A moment bootstrap for the extended Hubbard model of polydendralene

An infinite chain of C2H2 units is modelled by one π orbital on each of the sites A, B (carbon). Each cell's bonds, with the far end's cell offset in brackets, are of two types:
  α: A–B, with t = 2.6
  β: A–A(1), with t = 2.2
Coordination numbers are 3 for A, and 1 for B.

  H = Σ_bonds [−t T_ij + V q_i q_j] + Σ_sites (U/2) q_i²,

with T_ij = Σ_σ (c†_iσ c_jσ + h.c.) and q_i = n_i − 1. Here V = 2 and U = 8. Energies are in eV. There is n = 1 electron per site, and e is the ground-state energy per site. Which families of operators raise the lower bound on e most?

Bounds on e are rounded outwards (lower ones down, upper ones up). Gaps and percentages come from the rounded bounds.

For any operators O_a, the matrix ⟨O_a† O_b⟩ is positive semidefinite. The expectation values (moments) of a ground state averaged over the symmetries of H, particle–hole included, obey this. So the least energy of all symmetric moments that do, and that have the given density, is a lower bound, which a sum of squares certifies. Sites are named by position, so B1 is site B of cell 1. The equations of motion
  [c↑(A1), H] = −2.2 [c↑(A0) + c↑(A2)] + 8(n↓(A1) − ½) c↑(A1) − 2.6 c↑(B1) + 2 [q(A0) + q(B1) + q(A2)] c↑(A1),
  [c↑(B0), H] = −2.6 c↑(A0) + 8(n↓(B0) − ½) c↑(B0) + 2 q(A0) c↑(B0)
suggest which O to try.

Positive density matrices on single bonds, kept throughout, give e ≥ −3.90307. At that optimum the amplitudes g = ⟨c†_i↑ c_j↑⟩ around site A have Σg² = 3 × 0.4895² ≈ 0.719, above Pauli's limit ⟨n↑⟩(1 − ⟨n↑⟩) = 0.500 × 0.500 ≈ 0.250. Operators are taken from windows: those of radius 0 to 3, counted in bonds, around the sites A0 A1 hold 2, 6, 10 and 14 sites. Taking as O every c_i and c†_i in the largest window gives −2.60967. That optimum has Σg² = 0.368² + 2 × 0.232² ≈ 0.243. The site is empty, spin up, spin down or doubly occupied with probabilities 0.0807, 0.4193, 0.4193 and 0.0807, for which Cauchy–Schwarz allows 0.4193(√0.0807 + √0.0807)² ≈ 0.135, so no state has these moments. Adding b_iσ = (2n_i,−σ − 1)c_iσ gives −2.22289. With windows of radius 0, 1, 2 and 3 this bound is −3.90307, −2.24722, −2.22415 and −2.22289.

Upper bounds come from trial states. Uncorrelated sites, filled at random so as to minimize just the on-site terms, have energy 0. A Hartree–Fock state in a doubled cell (local spins up to 0.33, hardly any net spin) gives e ≤ −1.55447. Matrix-product states of bond dimension 16, 40 and 100 give e ≤ −1.81828, −1.82001 and −1.82002. A gap is the distance from a lower bound to −1.82002, relative to the energy 1.82002 gained over the uncorrelated sites.

Each round now tries every remaining family and keeps the best. One-site operators fill the window of radius 3, and the others that of radius 2, which has 9 bonds. Here a pair i, j is a bond; a triple i, j, k is any three connected sites; l is two bonds from i; ñ_i = n_i − 1; S is the spin. Adjoints and all spin components are included. The 4-site ρ is the density matrix of the sites A0 B0 A1 B1. A ground state also has ⟨[H, O]⟩ = 0, which is tried for number-conserving O of low degree whose equation needs no new moments. Each entry is the rise of the rounded lower bound, in percent of the distance 0.40287 from −2.22289 to the upper bound, and 0 stands for anything under 0.05.
family | new moments at first | round 1 | round 2 | round 3 | round 4 | round 5
{n_i, n_i², S_i, c†_i c_j} | 112 | 67.0 | 2.4 | 2.2 | 0 | 0
{c_i c_i, c_i c_j} | 39 | 0 | 0 | 0.3 | 0.1 | 0
ñ_i c_j | 58 | 72.6 | kept | kept | kept | kept
S_i c_j | 74 | 41.1 | 14.4 | 8.2 | kept | kept
c†_i c_j c_j | 57 | 7.9 | 10.0 | 4.8 | 1.2 | kept
S_i S_j | 31 | 0 | 0 | 0 | 0 | 0
{c†_i b_j, b†_i b_j} | 171 | 0.9 | 0 | 0 | 0 | 0
S_i b_j | 74 | 33.1 | 8.8 | 5.4 | 0.8 | 0.2
c†_i c_j c_k | 502 | 10.7 | 15.2 | kept | kept | kept
S_i c_l | 141 | 5.7 | 8.1 | 6.0 | 1.1 | 0.5
S_i S_l | 57 | 0 | 0 | 0 | 0 | 0
4-site ρ | 264 | 46.0 | 6.0 | 3.8 | 0.5 | 0.2
⟨[H, O]⟩ = 0 | 0 | no equations | 0 | 1.6 | 0.1 | 0.1
Most of what {n_i, n_i², S_i, c†_i c_j} offered in round 1 is also supplied by ñ_i c_j. Most of what 4-site ρ offered in round 1 is also supplied by ñ_i c_j.

In the ladder each row adds to those above it. The last columns are some uncertified means at one optimum. Sums and limits use their unrounded values.
added | moments | largest matrix | seconds for this solve alone | lower bound | gap | q_i² on A | q_i² on B | T_ij on α | T_ij on β | q_i q_j on β | Σg² | its Cauchy–Schwarz limit
bonds only | 14 | 4 | <0.1 | −3.90307 | 114% | 0.398 | 0.398 | 1.958 | 1.958 | −0.398 | 0.719 | 0.240
c_i | 23 | 14 | <0.1 | −2.60967 | 43% | 0.161 | 0.161 | 1.471 | 0.927 | −0.161 | 0.243 | 0.135
b_i | 43 | 28 | <0.1 | −2.22289 | 22% | 0.349 | 0.266 | 1.575 | 0.718 | −0.349 | 0.220 | 0.227
ñ_i c_j | 101 | 46 | 0.1 | −1.93037 | 6.1% | 0.313 | 0.203 | 1.453 | 0.696 | −0.113 | 0.193 | 0.215
c†_i c_j c_k | 701 | 118 | 2 | −1.86915 | 2.7% | 0.314 | 0.220 | 1.471 | 0.680 | −0.082 | 0.193 | 0.216
S_i c_j | 924 | 136 | 4 | −1.83629 | 0.89% | 0.317 | 0.244 | 1.537 | 0.622 | −0.067 | 0.196 | 0.217
c†_i c_j c_j | 1112 | 154 | 6 | −1.83141 | 0.63% | 0.317 | 0.245 | 1.543 | 0.613 | −0.065 | 0.196 | 0.217
S_i c_l | 1490 | 178 | 10 | −1.82925 | 0.51% | 0.317 | 0.247 | 1.549 | 0.607 | −0.065 | 0.196 | 0.217
A spin with three neighbours has Σ_j S_i·S_j ≥ −1.25. In the row 'ñ_i c_j', site A holds a spin with probability 0.688, which allows −0.860, yet the sum is −0.976. The later rows respect this to 0.01 at that site.

From the bound −1.82925 after round 5, leaving out ñ_i c_j costs 0.20418; c_i costs 0.02019; c†_i c_j c_k costs 0.01537; S_i c_j costs 0.01132; b_i costs 0.00926; c†_i c_j c_j costs 0.00275; S_i c_l costs 0.00216.

The gap 0.00923 of the best bound splits among the terms of H by the difference of their uncertified means:
term | coefficient per site | mean in the bound | in the best trial state | part of the gap
q_i² on A | 2 | 0.31728 | 0.31626 | −0.00204
q_i² on B | 2 | 0.24672 | 0.25274 | 0.01204
T_ij on α bonds | −1.3 | 1.54879 | 1.57624 | −0.03569
q_i q_j on α bonds | 1 | −0.21154 | −0.21615 | −0.00461
T_ij on β bonds | −1.1 | 0.60708 | 0.57793 | 0.03207
q_i q_j on β bonds | 1 | −0.06450 | −0.05702 | 0.00748
These approximate parts add up to 0.00925.

Result: −1.82925 ≤ e ≤ −1.82002 eV, a gap of 0.51%. The best mean-field energy found, −1.55447, is too high by 0.26555 to 0.27478.